The ground-state spin of spins 2 on a triangle with a dangling site on each vertex

All 6 sites have spin s = 2. H = Σ J Sᵢ·Sⱼ over 6 bonds:
J = 3 on 1–4, 2–5, 3–6
J = 2 on 1–2, 1–3, 2–3
Without diagonalizing, which total spin from 0 to 12 has the least energy E(S)? M is the total Sᶻ.

Bounds are rounded outwards (lower ones down, upper ones up). Differences and the percentage come from the printed bounds.

Lieb–Mattis fails on the loop 1–2–3–1, with its 3 antiferromagnetic bonds. A best collinear state turns 2, 3, 4 down and frustrates 2–3, for an energy −60 + 2×8 = −44 and |M| = 0.

S(A) sums the spins on the sites A, and a ⊗ b → c gives the sizes of two spins and of their sum. In a coupled state Sᵢ acts as gᵢS(A) (projection theorem), with g = 1 at first. Joining A to B adds the energy K times the product S(A)·S(B), where K = Σ J gᵢgⱼ over the bonds between them:
  Align S(1,6) to 4: g = 1/2.
  Align S(3,4) to 4: g = 1/2.
  S₂ with S₅, 2 ⊗ 2 → 0: product (0 − 6 − 6)/2 = −6, K = 3, energy −18.
  S(1,6) with S(3,4), 4 ⊗ 4 → 0: product (0 − 20 − 20)/2 = −20, K = 2×(1/2)×(1/2) + 2×3×(1/2)×(1/2) = 2, energy −40.
So min E ≤ −18 − 40 = −58, with S = 0. A matrix-product state certifies E(0) ≤ −62.837. Any sector with a lower bound above that is out.

Split H − 6M into solvable pieces, whose minima add up to a lower bound. M′ is a piece's own M:
  3 S₁·S₄ − 6M′ is least at 2 ⊗ 2 → 1: 3×(−5) − 6×1 = −21; likewise S₂·S₅ and S₃·S₆
  S(1,2,3)² is least at spin 0: 0
The pieces' fields total 6 on every site. Subtract the squares' s(s+1) terms, 18. The sum is −3×21 − 18 = −81, so at M = S, E(S) ≥ −81 + 6S. That reaches −62.837 at S ≈ 3.03, and excludes S ≥ 4.

A moment bound minimizes ⟨H⟩ requiring only ⟨O†O⟩ ≥ 0 for spin polynomials O of a given degree (at degree 3, scalars and vectors on connected sites), and that S² acts as S(S+1) in the moments used. Optimality adds two facts about a sector's lowest state: ⟨[H, Sᵢ·Sⱼ×Sₖ]⟩ = 0, and ⟨[O, [H, O]]⟩ ≥ 0 for O = Σ c Sᵢ·Sⱼ. Certified bounds on E(S) (costs are for S = 0), with a dash where one wasn't run:
S | multiplets | degree 1 (4 moments, <0.1 s) ≥ | degree 2 (30, <0.1 s) ≥ | + optimality (30, <0.1 s) ≥ | + degree 3 (71, 0.3 s) ≥ | trial ≤
0 | 65 | −72.001 | −63.659 | −63.422 | −62.871 | −62.837
1 | 180 | −70.991 | −62.560 | −62.319 | −61.764 | −60.870
2 | 260 | −68.917 | −60.251 | – | – | –
3 | 295 | −65.670 | −56.537 | – | – | –
The spins not listed are already excluded.

Degree 1 removes none; degree 2 removes S = 1, 2 and 3. E(0) is enclosed to 0.034 (0.054% of 62.837). So the ground state has S = 0, as the collinear state suggests. The lowest level of another spin lies between −61.764 + 62.837 = 1.073 and −60.87 + 62.871 = 2.001 higher. In H − hM, no higher spin crosses before h = 1.073.

Uncertified, symmetrized ⟨Sᵢ·Sⱼ⟩ at S = 0 in the last relaxation (trial state in brackets), for one bond of each symmetry class: −2.02 (−2.01) on 1–2, −5.64 (−5.64) on 1–4.